The anatomy of a DQG certificate for formylphosphaethyne (PCCHO), (10e, 9o)

The model geometry is planar Cs, with these bond lengths in Å: C1–P 1.55; C1–C2 1.45; C2–O 1.20; C2–H 1.11. Angles: P–C1–C2 180°, O–C2–C1 124°, H–C2–C1 114°. H is the Coulomb Hamiltonian of 10 electrons in the 9 natural orbitals of a ¹A′ CASSCF/cc-pVDZ solution, with 13 inner orbitals (12 a′, 1 a″) kept full. This finite model is defined by its integrals in double precision, and its lower bounds say nothing about the continuum.

Orbitals (Cs labels; main atomic weights):
1 (a′): mainly s; P 3s 78%, C1 2p 11%
2 (a′): σ(C1–P); P 3p 52%, C1 2s 23%
3 (a″): π(C–P, C–C, C–O); C1 2p 32%, C2 2p 26%, O 2p 21%
4 (a′): in-plane π(C1–P); P 3p 50%, C1 2p 48%
5 (a″): π(C1–P, C2–O); O 2p 41%, P 3p 27%, C1 2p 19%
6 (a″): π*(C1–P, C2–O); P 3p 35%, C2 2p 23%, O 2p 23%
7 (a′): in-plane π*(C1–P); P 3p 49%, C1 2p 49%
8 (a″): π*(C–P, C–C, C–O); C2 2p 36%, C1 2p 30%, P 3p 17%
9 (a′): σ*(C1–P); P 3p 44%, C1 2s 29%

The determinant Φ with occupations |222220000⟩ lies at −491.8526 hartree. E is H's lowest singlet eigenvalue, in millihartree (mEh) from there, and −E will be called the correlation energy. Which spin and symmetry blocks of the D, Q and G conditions carry the lower bound, and which squares hold its slack?

Energy bounds are rounded outwards (lower ones down, upper ones up). The gaps and percentages that follow come from the printed numbers, except the channels' shares in Φ and Ψ, which are rounded to add up to 100%.

⟨H⟩ is linear in the one- and two-electron density matrices (the moments), so its minimum under conditions that every state obeys is a lower bound, here certified in interval arithmetic. The minimizing moments are called the optimum. With annihilators a, occupations n = a†a and their total N, ⟨B†B⟩ ≥ 0 for any linear combination B of monomials aa (D), a†a† (Q) or a†a (G). The moments are spin-invariant, and obey the sum rules ⟨X(N − 10)⟩ = ⟨XS_z⟩ = 0 for X = 1 or a†a. So the 10 electrons form 15 singlet and 30 triplet pairs, and the 8 holes 10 and 18. The singlet operators are P(p,q) = (a_p↑a_q↓ + a_q↑a_p↓)/√2, P(p,p) = a_p↑a_p↓ and C(p,q) = (a†_p↑a_q↑ + a†_p↓a_q↓)/√2, and the triplets are represented by R(p,q) = a_p↑a_q↑ and M(p,q) = a†_p↑a_q↓. Each condition thus splits into a singlet and a triplet channel, which are matrices with a row for each operator.

Full CI (2,676 ¹A′ functions) gives a state Ψ with the leading weights |222220000⟩ 0.870, |221211010⟩ 0.024, |222020200⟩ 0.019, |222202000⟩ 0.018, |221121100⟩ 0.0073, |212120101⟩ 0.0067 and occupations 1.992, 1.973, 1.932, 1.921, 1.905, 0.105, 0.083, 0.062, 0.026. Ψ proves E ≤ −144.95 and is numerically exact, so a lower bound's gap to that is its own slack. DQG gives E ≥ −159.18 in 0.8 s, a gap of 14.23 mEh, or 9.8% of the correlation energy.

The multipliers found write H − L = Σ w B†B, with L the bound and w ≥ 0 in mEh, up to the sum rules and the spin average. So in Φ the squares add up to −L = 159.18 mEh. These are the largest, with the leading terms of each normalized B (all such details are uncertified).
block | terms of B that annihilate Φ | its other terms | w | ⟨B†B⟩ in Φ | product
G singlet A′ | 0.64 C(2,9) − 0.42 C(4,7) − 0.24 C(1,9) + … | −0.18 C(7,4) − 0.14 C(1,1) + 0.11 C(6,3) + 0.10 C(9,2) − 0.10 C(8,5) + … | 1036 | 0.077 | 79.8
G triplet A′ | 0.51 M(5,8) + 0.49 M(3,8) − 0.44 M(5,6) + … | 0.14 M(6,5) − 0.10 M(8,3) − 0.07 M(8,5) + 0.07 M(6,3) + … | 349 | 0.039 | 13.6
Q singlet A′ | 0.73 P†(1,1) + 0.50 P†(1,2) + 0.35 P†(2,2) + … | 0.08 P†(7,7) + 0.06 P†(6,8) + 0.06 P†(9,9) + 0.05 P†(6,6) + 0.03 P†(8,8) | 516 | 0.017 | 8.77
D singlet A′ | 0.56 P(6,6) + 0.52 P(8,8) − 0.44 P(6,8) + … | 0.16 P(5,5) + 0.11 P(3,3) + 0.06 P(3,5) + 0.04 P(2,2) + 0.04 P(4,4) + … | 185 | 0.043 | 7.96
That is 69% of the sum.

In Ψ they add up to the gap, and the bound would be exact if every B annihilated Ψ. These are the largest there.
block | terms of B that annihilate Φ | its other terms | w | ⟨B†B⟩ in Ψ | product
G singlet A′ | 0.64 C(2,9) − 0.42 C(4,7) − 0.24 C(1,9) + … | −0.18 C(7,4) − 0.14 C(1,1) + 0.11 C(6,3) + 0.10 C(9,2) − 0.10 C(8,5) + … | 1036 | 0.0014 | 1.45
G singlet A″ | 0.46 C(2,8) + 0.44 C(8,9) + 0.39 C(6,9) + … | 0.04 C(8,2) + 0.03 C(6,1) + 0.01 C(6,2) + … | 319 | 0.0027 | 0.861
Q singlet A′ | 0.73 P†(1,1) + 0.50 P†(1,2) + 0.35 P†(2,2) + … | 0.08 P†(7,7) + 0.06 P†(6,8) + 0.06 P†(9,9) + 0.05 P†(6,6) + 0.03 P†(8,8) | 516 | 0.0013 | 0.671
G triplet A′ | 0.53 M(1,9) − 0.40 M(2,9) + 0.32 M(9,9) + … | −0.09 M(7,4) + 0.06 M(6,3) − 0.05 M(8,5) − 0.04 M(9,1) + 0.04 M(9,2) + … | 439 | 0.0014 | 0.615
That is 25% of the sum.

Each channel's share of those two sums, over all its squares before rounding, and the bound without it:
channel | rows | in Φ | in Ψ | E ≥ without it | factor on the gap
D singlet | 45 | 8% | 5% | −162.62 | ×1.24
D triplet | 36 | < 1% | < 1% | −159.18 | ×1.00
Q singlet | 45 | 13% | 14% | −174.3 | ×2.06
Q triplet | 36 | < 1% | 5% | −160.61 | ×1.10
G singlet | 81 | 62% | 52% | −772 | ×44.1
G triplet | 81 | 17% | 24% | −168.9 | ×1.68

Without the G singlet, the optimum violates G, for example on orbitals 2 [σ(C1–P)], 4 [in-plane π(C1–P)], 7 [in-plane π*(C1–P)] and 9 [σ*(C1–P)]. Take B₁ = a†₇↑a₄↑, B₂ = a†₂↑a₉↑ and B₃ = a†₄↓a₇↓.
rounded mean of | Ψ | optimum
B₁†B₁ = n₄↑(1−n₇↑) = n₄↑ − n₄↑n₇↑ | 0.956 | 0.728
B₂†B₂ = (1−n₂↑)n₉↑ = n₉↑ − n₂↑n₉↑ | 0.010 | 0.201
B₃†B₃ = (1−n₄↓)n₇↓ = n₇↓ − n₄↓n₇↓ | 0.037 | 0.179
B₁†B₂ = a†₄↑a₇↑a†₂↑a₉↑ = −a†₂↑a†₄↑a₉↑a₇↑ | 0.035 | 0.326
B₁†B₃ = a†₄↑a₇↑a†₄↓a₇↓ = a†₄↑a†₄↓a₇↓a₇↑ | −0.145 | −0.355
B₂†B₃ = a†₉↑a₂↑a†₄↓a₇↓ = −a†₄↓a†₉↑a₇↓a₂↑ | −0.012 | 0.032
For B = B₁ − B₂ + B₃, the last column gives ⟨B†B⟩ = 0.728 + 0.201 + 0.179 − 2×0.326 − 2×0.355 − 2×0.032 = −0.318, against 0.667 in Ψ.

Without the Q singlet, the optimum violates Q, for example on orbitals 1 [mainly s], 5 [π(C1–P, C2–O)] and 6 [π*(C1–P, C2–O)]. Take B₁ = a†₆↑a†₆↓, B₂ = a†₅↑a†₅↓ and B₃ = a†₁↑a†₁↓.
rounded mean of | Ψ | optimum
B₁†B₁ = (1−n₆↑)(1−n₆↓) = 1 − n₆↑ − n₆↓ + n₆↑n₆↓ | 0.924 | 0.904
B₂†B₂ = (1−n₅↑)(1−n₅↓) = 1 − n₅↑ − n₅↓ + n₅↑n₅↓ | 0.027 | 0.033
B₃†B₃ = (1−n₁↑)(1−n₁↓) = 1 − n₁↑ − n₁↓ + n₁↑n₁↓ | 0.002 | 0.006
B₁†B₂ = a₆↓a₆↑a†₅↑a†₅↓ = a†₅↑a†₅↓a₆↓a₆↑ | −0.135 | −0.176
B₁†B₃ = a₆↓a₆↑a†₁↑a†₁↓ = a†₁↑a†₁↓a₆↓a₆↑ | −0.019 | −0.048
B₂†B₃ = a₅↓a₅↑a†₁↑a†₁↓ = a†₁↑a†₁↓a₅↓a₅↑ | 0.003 | −0.010
For B = B₁ + 3B₂ + 3B₃, the last column gives ⟨B†B⟩ = 0.904 + 9×0.033 + 9×0.006 − 6×0.176 − 6×0.048 − 18×0.010 = −0.269, against 0.315 in Ψ.

Without the G triplet, the optimum violates G, for example on orbitals 2 [σ(C1–P)] and 9 [σ*(C1–P)]. Take B₁ = a†₉↑a₉↓ and B₂ = a†₂↑a₂↓.
rounded mean of | Ψ | optimum
B₁†B₁ = (1−n₉↑)n₉↓ = n₉↓ − n₉↑n₉↓ | 0.009 | 0.003
B₂†B₂ = (1−n₂↑)n₂↓ = n₂↓ − n₂↑n₂↓ | 0.008 | 0.003
B₁†B₂ = a†₉↓a₉↑a†₂↑a₂↓ = a†₂↑a†₉↓a₉↑a₂↓ | −0.007 | −0.007
In the last column the cross term's size exceeds the Cauchy–Schwarz limit √(0.003×0.003) = 0.003. For B = B₁ + B₂, ⟨B†B⟩ = 0.003 + 0.003 − 2×0.007 = −0.008, against 0.003 in Ψ.

Without the D singlet, the optimum violates D, for example on orbitals 4 [in-plane π(C1–P)], 6 [π*(C1–P, C2–O)] and 7 [in-plane π*(C1–P)]. Take B₁ = a₄↓a₄↑, B₂ = a₆↓a₆↑ and B₃ = a₇↓a₇↑.
rounded mean of | Ψ | optimum
B₁†B₁ = n₄↑n₄↓ | 0.944 | 0.938
B₂†B₂ = n₆↑n₆↓ | 0.029 | 0.032
B₃†B₃ = n₇↑n₇↓ | 0.026 | 0.025
B₁†B₂ = a†₄↑a†₄↓a₆↓a₆↑ | −0.009 | −0.006
B₁†B₃ = a†₄↑a†₄↓a₇↓a₇↑ | −0.145 | −0.159
B₂†B₃ = a†₆↑a†₆↓a₇↓a₇↑ | 0.004 | −0.022
For B = B₁ + 2B₂ + 4B₃, the last column gives ⟨B†B⟩ = 0.938 + 4×0.032 + 16×0.025 − 4×0.006 − 8×0.159 − 16×0.022 = −0.182, against 0.344 in Ψ.

Without the Q triplet, the optimum violates Q, for example on orbitals 1 [mainly s], 2 [σ(C1–P)], 4 [in-plane π(C1–P)], 7 [in-plane π*(C1–P)] and 9 [σ*(C1–P)]. Take B₁ = a†₁↑a†₉↑, B₂ = a†₂↑a†₉↑ and B₃ = a†₄↑a†₇↑.
rounded mean of | Ψ | optimum
B₁†B₁ = (1−n₁↑)(1−n₉↑) = 1 − n₁↑ − n₉↑ + n₁↑n₉↑ | 0.0030 | 0.0038
B₂†B₂ = (1−n₂↑)(1−n₉↑) = 1 − n₂↑ − n₉↑ + n₂↑n₉↑ | 0.0033 | 0.0037
B₃†B₃ = (1−n₄↑)(1−n₇↑) = 1 − n₄↑ − n₇↑ + n₄↑n₇↑ | 0.0028 | 0.0016
B₁†B₂ = −(1 − n₉↑)a†₂↑a₁↑ | 0.0015 | 0.0036
B₁†B₃ = a₉↑a₁↑a†₄↑a†₇↑ = a†₄↑a†₇↑a₉↑a₁↑ | −0.0006 | −0.0022
B₂†B₃ = a₉↑a₂↑a†₄↑a†₇↑ = a†₄↑a†₇↑a₉↑a₂↑ | 0.0005 | 0.0011
For B = B₁ − B₂ + B₃, the last column gives ⟨B†B⟩ = 0.0038 + 0.0037 + 0.0016 − 2×0.0036 − 2×0.0022 − 2×0.0011 = −0.0047, against 0.0039 in Ψ.

Dropping a single symmetry block of G gives these lower bounds, and factors on the gap.
symmetry | rows | singlet | triplet
A′ | 41 | −765 (×43.6) | −168.5 (×1.65)
A″ | 40 | −167.4 (×1.58) | −159.72 (×1.04)